A correlation in the Ising ferromagnet in a field on the hexagonal diamond lattice

The infinite hexagonal diamond lattice has sites A, B, C and D in each cell (x,y,z). The bonds are A–B, A–B(−1,0,0), A–B(0,−1,0), A–D(0,0,−1), B–C, C–D, C–D(1,0,0), C–D(0,1,0) and their translates, where a bare letter means cell 0. Each site has a spin + or −, and δᵢⱼ is 1 for equal spins and 0 otherwise, while uᵢ is 1 for + and 0 for −. The Boltzmann weight has a factor (3/2)^δᵢⱼ for each bond and (5/2)^uᵢ for each site. Up to a shift of the energy's zero, that is H = −ΣJσᵢσⱼ − hΣσᵢ with βJ = 0.203 and βh = 0.458. Bound ⟨δᵢⱼ⟩ on sites A and B(−1,0,0), averaged over the lattice's symmetries, in any periodic Gibbs state.

Bounds are rounded outwards (lower ones down, upper ones up), and the gaps between them come from the printed numbers.

Averaging over lattice symmetries keeps a state Gibbs. In a Gibbs state any finite set of free sites has Boltzmann probabilities given its boundary (the Dobrushin–Lanford–Ruelle equations), but the boundary's distribution is unknown. So any quantity's average lies between its least and greatest conditional mean, and terms that average to zero by symmetry may be added to it first. The tables give these conditional means, with one boundary state for each distinct row of means, and in each ⟨X⟩ is the wanted average.

Let site 0 = A be free, with the boundary 1 = B, 2 = B(−1,0,0), 3 = B(0,−1,0), 4 = D(0,0,−1). Take X = (δ₀₁ + δ₀₂ + δ₀₃)/3, Y = u₀, V = (u₁ + u₂ + u₃ + u₄)/4 and W = (u₁ + u₂ + u₃)/3. By symmetry ⟨Y⟩ = ⟨V⟩ and ⟨Y⟩ = ⟨W⟩.
boundary | odds +:− | X | Y | V | W | X + (67/66)(Y − V) + (8/15)(Y − W) | X − (2/7)(Y − V) + (11/12)(Y − W)
++++ | 405:32 | 405/437 | 405/437 | 1 | 1 | 0.81338 | 8081/9177
+++− | 45:8 | 45/53 | 45/53 | 3/4 | 1 | 0.869 | 0.682
++−+ | 45:8 | 98/159 | 45/53 | 3/4 | 2/3 | 0.814 | 0.755
++−− | 5:2 | 4/7 | 5/7 | 1/2 | 2/3 | 0.814 | 0.554
+−−+ | 5:2 | 3/7 | 5/7 | 1/2 | 1/3 | 0.849 | 0.717
+−−− | 10:9 | 28/57 | 10/19 | 1/4 | 1/3 | 0.875 | 0.589
−−−+ | 10:9 | 9/19 | 10/19 | 1/4 | 0 | 1.035 | 0.877
−−−− | 40:81 | 81/121 | 40/121 | 0 | 0 | 1.181 | 0.878
X + (67/66)(Y − V) + (8/15)(Y − W) is least at ++++, so ⟨X⟩ ≥ 0.8133. X − (2/7)(Y − V) + (11/12)(Y − W) is greatest at ++++, so ⟨X⟩ ≤ 8081/9177.

Let sites 0 = B(−1,0,0) and 1 = A be free, with the boundary 2 = A(−1,0,0), 3 = A(−1,1,0), 4 = C(−1,0,0), 5 = B, 6 = B(0,−1,0), 7 = D(0,0,−1). Take X = δ₀₁, Y = (u₀ + u₁)/2, V = (u₂ + u₃ + u₄ + u₅ + u₆ + u₇)/6 and W = (δ₀₂ + δ₀₃ + δ₁₅ + δ₁₆)/4. By symmetry ⟨Y⟩ = ⟨V⟩ and ⟨X⟩ = ⟨W⟩.
boundary | odds ++:+−:−+:−− | X | Y | V | W | X + (20/17)(Y − V) − (9/17)(X − W) | X + (12/25)(Y − V)
++++++ | 18225:1440:1440:256 | 0.865175 | 0.920603 | 1 | 0.920603 | 0.80111 | 0.8271
+++++− | 2025:360:160:64 | 0.8007 | 0.8758 | 5/6 | 0.8758 | 0.890 | 0.821
++++−+ | 2025:360:160:64 | 0.8007 | 0.8758 | 5/6 | 0.7071 | 0.80111 | 0.821
++++−− | 2025:810:160:144 | 0.6910 | 0.7996 | 2/3 | 0.7016 | 0.853 | 0.755
+++−−+ | 2025:810:160:144 | 2169/3139 | 2510/3139 | 2/3 | 3789/6278 | 5965/7446 | 0.755
+++−−− | 4050:3645:320:648 | 0.5423 | 0.6964 | 1/2 | 0.6919 | 0.853 | 0.637
++−++− | 225:40:40:16 | 241/321 | 265/321 | 2/3 | 265/321 | 0.977 | 0.827
++−+−+ | 225:40:40:16 | 241/321 | 265/321 | 2/3 | 0.663 | 0.891 | 0.827
++−+−− | 225:90:40:36 | 261/391 | 290/391 | 1/2 | 0.653 | 0.944 | 0.784
++−−−+ | 225:90:40:36 | 261/391 | 290/391 | 1/2 | 441/782 | 0.897 | 0.784
++−−−− | 450:405:80:162 | 0.558 | 0.631 | 1/3 | 0.648 | 0.956 | 0.701
+−++−+ | 225:40:40:16 | 241/321 | 265/321 | 2/3 | 1/2 | 0.805 | 0.827
+−++−− | 225:90:40:36 | 261/391 | 290/391 | 1/2 | 1/2 | 0.863 | 0.784
+−+−−+ | 225:90:40:36 | 261/391 | 290/391 | 1/2 | 0.411 | 0.816 | 0.784
+−+−−− | 450:405:80:162 | 0.558 | 0.631 | 1/3 | 0.508 | 0.882 | 0.701
+−−+−− | 25:10:10:9 | 17/27 | 35/54 | 1/3 | 1/2 | 0.931 | 0.781
+−−−−+ | 25:10:10:9 | 17/27 | 35/54 | 1/3 | 23/54 | 0.892 | 0.781
+−−−−− | 100:90:40:81 | 181/311 | 165/311 | 1/6 | 0.525 | 0.980 | 0.757
−−+−−+ | 25:10:10:9 | 17/27 | 35/54 | 1/3 | 19/54 | 0.853 | 0.781
−−+−−− | 100:90:40:81 | 181/311 | 165/311 | 1/6 | 146/311 | 0.951 | 0.757
−−−−−− | 400:360:360:729 | 0.611 | 0.411 | 0 | 0.589 | 1.083 | 0.808
X + (20/17)(Y − V) − (9/17)(X − W) is least at +++−−+, so ⟨X⟩ ≥ 5965/7446. X + (12/25)(Y − V) is greatest at ++++++, so ⟨X⟩ ≤ 0.8271.

Let sites 0 = D(0,0,−1) and 1 = A be free, with the boundary 2 = C(0,0,−1), 3 = C(−1,0,−1), 4 = C(0,−1,−1), 5 = B, 6 = B(−1,0,0), 7 = B(0,−1,0). Take X = (δ₀₂ + δ₀₃ + δ₀₄ + δ₁₅ + δ₁₆ + δ₁₇)/6, Y = (u₀ + u₁)/2 and V = (u₂ + u₃ + u₄ + u₅ + u₆ + u₇)/6. By symmetry ⟨Y⟩ = ⟨V⟩.
boundary | odds ++:+−:−+:−− | X | Y | V | X + (17/13)(Y − V) | X + (21/31)(Y − V)
++++++ | 18225:1440:1440:256 | 0.9206 | 0.9206 | 1 | 0.817 | 0.867
+++++− | 2025:360:160:64 | 0.763 | 0.876 | 5/6 | 0.819 | 0.792
++++−− | 2025:810:160:144 | 0.669 | 0.800 | 2/3 | 0.843 | 0.759
+++−−− | 4050:3645:320:648 | 0.6919 | 0.6964 | 1/2 | 0.949 | 0.825
++−++− | 225:40:40:16 | 586/963 | 265/321 | 2/3 | 0.81628 | 0.716
++−+−− | 225:90:40:36 | 0.521 | 290/391 | 1/2 | 0.837 | 0.685
++−−−− | 450:405:80:162 | 0.5550 | 0.6313 | 1/3 | 0.945 | 0.757
+−−+−− | 25:10:10:9 | 73/162 | 35/54 | 1/3 | 0.862 | 0.664
+−−−−− | 100:90:40:81 | 315/622 | 165/311 | 1/6 | 0.982 | 0.753
−−−−−− | 400:360:360:729 | 0.58897 | 0.41103 | 0 | 1.126 | 0.86741
X + (17/13)(Y − V) is least at ++−++−, so ⟨X⟩ ≥ 0.8162. X + (21/31)(Y − V) is greatest at −−−−−−, so ⟨X⟩ ≤ 0.8675.

Using every such identity gives a linear program for the boundary states' probabilities. Each row below adds one set of free sites, which replaces any that it contains. Gaps are relative to |⟨δᵢⱼ⟩ − 1/2|, the distance from random states, which is 0.320 at the last row's midpoint.
region added | unknowns | ⟨δᵢⱼ⟩ ≥ | ⟨δᵢⱼ⟩ ≤ | gap | time
each single site | 8 | 0.813 | 0.881 | 21% | <0.01 s
B(−1,0,0), A | 24 | 0.8181 | 0.8242 | 1.9% | <0.01 s
D(0,0,−1), A | 37 | 0.8183 | 0.8242 | 1.8% | 0.02 s
B(0,−1,0), A(1,−1,0), A | 157 | 0.8192 | 0.8206 | 0.44% | 0.05 s
B(−1,0,0), C(−1,0,0), A | 288 | 0.81955 | 0.82055 | 0.31% | 0.1 s
A, B, A(1,0,0), A(0,1,0) | 352 | 0.81956 | 0.82055 | 0.31% | 0.2 s
B(0,−1,0), A(1,−1,0), A, B, A(1,0,0) | 1,440 | 0.81961 | 0.82008 | 0.15% | 9 s
B(0,−1,0), A(1,−1,0), B(1,−1,0), A, B, A(1,0,0) | 782 | 0.81961 | 0.82008 | 0.15% | 2 s

In row 5, the range is [0.5435, 0.8601] from one region and its own symmetries alone, [0.7968, 0.8247] with identities between single sites and [0.8195, 0.8206] with those between pairs. With the weight (3/2)^(δᵢⱼ) changed to w^(δᵢⱼ), row 5 gives [0.6593, 0.6599] at w = 8/7, [0.7104, 0.7119] at w = 5/4, [0.9377, 0.9387] at w = 2 and [0.9885, 0.9889] at w = 3.